The saturation field of the extended Hubbard model on a two-dimensional net with pentagons, hexagons and four sites per cell

Spin-½ electrons move on an infinite two-dimensional lattice with sites A, B, C and D in each cell. Each cell's bonds, with the far end's cell offset in brackets, are of four types:
  α: A–C, C–D(1,0)
  β: A–D
  γ: B–C, C–B(1,0)
  δ: B–C(0,1)
Coordination numbers are 2 for A and D, 3 for B, and 5 for C.

  H = Σ_bonds [−t T_ij + V n_i n_j] + Σ_sites U d_i,

with T_ij = Σ_σ (c†_iσ c_jσ + h.c.), n_i = n_i↑ + n_i↓ and d_i = n_i↑ n_i↓. Here t = 1, V = 3 and U = 6. There is n = 1 electron per site. A field adds −ω times the total Sᶻ. What is the least ω = ω_c at which the state with all spins up is a ground state?

Bounds are rounded outwards (lower ones down, upper ones up), and Lanczos's values of Δ up. Percentages come from the printed bounds.

A lower bound on ω_c. The polarized state cannot hop, and is an eigenstate of H with energy 4.5 per site. If one flipped spin changes H by Δ, a dilute gas of them wins for ω < −Δ. Apply −S⁻_A − S⁻_B + 3 S⁻_C − S⁻_D, summed over the cells R with phase exp(ik·R) at k = (0, 0). Lanczos's recursion from this state has the diagonal elements 0, 3, 1701/494, ≈6.0444, ≈3.5514 and squared couplings 40/3, 988/15, ≈13.008, ≈79.622. Numbers marked ≈ are rounded from exact fractions, which the later steps use. Two vectors give Δ = 1.5 − √(2.25 + 40/3) ≤ −2.4475, and further ones −6.0940, −6.4760 and −7.0196.
A larger basis has every configuration, up to translation, that H reaches in a few steps from a flip within one site. With 96 of them, the lowest Δ is about −7.272 at k = (0, 0), −7.263 at (0, π/2), −7.255 at (0, π), −7.187 at (2π/3, −2π/3), −7.181 at (2π/3, 2π/3), −7.147 at (π, 0) and −7.147 at (π, π/2). At k = (0, 0) the proved bounds are:
steps | configurations | ω_c is at least
1 | 16 | 6.5450
2 | 46 | 7.2113
3 | 96 | 7.2719
4 | 180 | 7.2802
6 | 414 | 7.2813
Going on to 744 configurations adds nothing at this precision.
The flip can also fall apart. A hole at k = (0, 0) changes H by at most −16.3929, and a distant down electron at k = (0, 0) by at most 10.7539, so ω_c ≥ 5.639, which is no better.

An upper bound. Spread the terms of one cell of H − ωSᶻ − μ Σ n_i over equivalent places in a cluster operator h, or in several (I, II, …). The whole is then a positive sum of symmetric copies of these, so if all spins up is lowest in each, it is an exact ground state. The table has the least ω for which this was proved, with each type of term's total shared equally and with the shares optimized. In equal sharing, each of several clusters counts once for every symmetric copy that it has per cell. The equivalent sites are A ~ D. Sites are named by position, so B10 is site B of cell (1,0).
row | sites | bonds | equal weights | optimized | excess over 7.2813 | seconds
(a) | A00 D00; A00 C00; B00 C00; B00 C01 | 1β; 1α; 1γ; 1δ | 12.279 | 11.202 | 54% | 0.1
(b) | A00 B00 C00; A00 C00 D00; B00 A01 C01 | 1α 1γ; 1α 1β; 1α 1δ | 20.973 | 11.087 | 52% | 0.6
(c) | A00 C00 D00; B00 C00 C01 | 1α 1β; 1γ 1δ | 11.990 | 10.573 | 45% | 0.2
(d) | A00 B00 C00 D00; B00 A01 C01 D11 | 1α 1β 1γ; 2α 1δ | 13.969 | 11.062 | 52% | 0.7
(e) | A00 B00 C00 D00; C00 B10 C10 C11 | 1α 1β 1γ; 2γ 1δ | 17.621 | 10.242 | 41% | 0.5
(f) | B00 A01 B01 C01 D01 | 1α 1β 1γ 1δ | 10.405 | 10.115 | 39% | 0.3
(g) | A00 B00 C00 D00 C01 | 1α 1β 1γ 1δ | 17.505 | 10.378 | 43% | 0.3
(h) | B00 C01 A11 B11 C11 D11 | 2α 1β 2γ 1δ | 13.131 | 9.933 | 36% | 0.7
(i) | C00 A10 B10 C10 D10 C11 | 2α 1β 2γ 1δ | 11.155 | 10.051 | 38% | 0.5
(j) | B00 A01 C01 A11 B11 C11 D11 | 3α 1β 2γ 1δ | 15.108 | 9.903 | 36% | 3
(k) | A00 C00 A10 B10 C10 D10 C11 | 3α 1β 2γ 1δ | 15.625 | 10.022 | 38% | 3

Row (c), with sites numbered from 1 as listed, has bonds α 12, β 13 in I and γ 12, δ 13 in II. At ω = 10.58 and μ = 12.114, take
  h on I = −2 T_12 − T_13 + 11.792 d_1 + 0.208 d_3 − 0.611 d_2 + 6 n_1 n_2 + 3 n_1 n_3 − 20.91 n_1 − 3.318 n_3 − 5.162 n_2 − 18.915 Sᶻ_1 − 2.245 Sᶻ_3 − 2.065 Sᶻ_2.
  h on II = −2 T_12 − T_13 + 6 d_1 + 7.251 d_2 − 0.64 d_3 + 6 n_1 n_2 + 3 n_1 n_3 − 12.114 n_1 − 3.91 n_2 − 3.042 n_3 − 10.58 Sᶻ_1 − 5.206 Sᶻ_2 − 3.309 Sᶻ_3.
All spins up has −32.0025 and −19.6135. With Sᶻ lower by ½, 1, 3/2, … the lowest levels exceed that by about 0.001, 0.003, 0.008, 2.49, 13.11, 23.23 on I; 0.001, 0.003, 0.006, 4.23, 13.24, 19.10 on II. So ω_c ≤ 10.58. The table's 10.573 has a separate certificate, not shown, with less rounded coefficients.

Row (f) has bonds α 24, β 25, γ 34, δ 14. At ω = 10.12 and μ = 12.163, take
  h = −2 T_24 − T_25 − 2 T_34 − T_14 + 13.206 d_2 − 1.206 d_5 + 2.261 d_1 + 3.739 d_3 + 6 d_4 + 6 n_2 n_4 + 3 n_2 n_5 + 6 n_3 n_4 + 3 n_1 n_4 − 22.091 n_2 − 2.235 n_5 − 3.524 n_1 − 8.639 n_3 − 12.163 n_4 − 18.383 Sᶻ_2 − 1.857 Sᶻ_5 − 1.756 Sᶻ_1 − 8.364 Sᶻ_3 − 10.12 Sᶻ_4.
All spins up has −50.892. The levels exceed that by about 0.10, 0.004, 0.006, 0.03, 0.01, 2.05, 7.17, 16.05, 30.96, 40.48. So ω_c ≤ 10.12. The table's 10.115 has a separate certificate.

Row (i) has bonds α 15 24, β 25, γ 13 34, δ 36. At ω = 10.06 and μ = 12.936, take
  h = −2(T_15 + T_24)/2 − T_25 − 2(T_13 + T_34)/2 − T_36 + 12(d_2 + d_5)/2 + 6 d_3 + 5.838(d_1 + d_4)/2 + 0.162 d_6 + 6(n_1 n_5 + n_2 n_4)/2 + 3 n_2 n_5 + 6(n_1 n_3 + n_3 n_4)/2 + 3 n_3 n_6 − 25.872(n_2 + n_5)/2 − 12.936 n_3 − 10.009(n_1 + n_4)/2 − 2.927 n_6 − 20.12(Sᶻ_2 + Sᶻ_5)/2 − 10.06 Sᶻ_3 − 5.899(Sᶻ_1 + Sᶻ_4)/2 − 4.161 Sᶻ_6.
All spins up has −53.864. The levels exceed that by about 0.16, 0.49, 0.007, 0.009, 0.01, 4.13, 9.28, 14.74, 20.82, 27.61, 33.16, 40.24. So ω_c ≤ 10.06. The table's 10.051 has a separate certificate.

Row (j) is best, and equal weights reach only 10.405. Result: 7.2813 ≤ ω_c ≤ 9.903. So no larger complex can lie more than 2.6217 per flip below the best of the trial states. The upper bound comes from row (j), by a separate certificate that is not shown.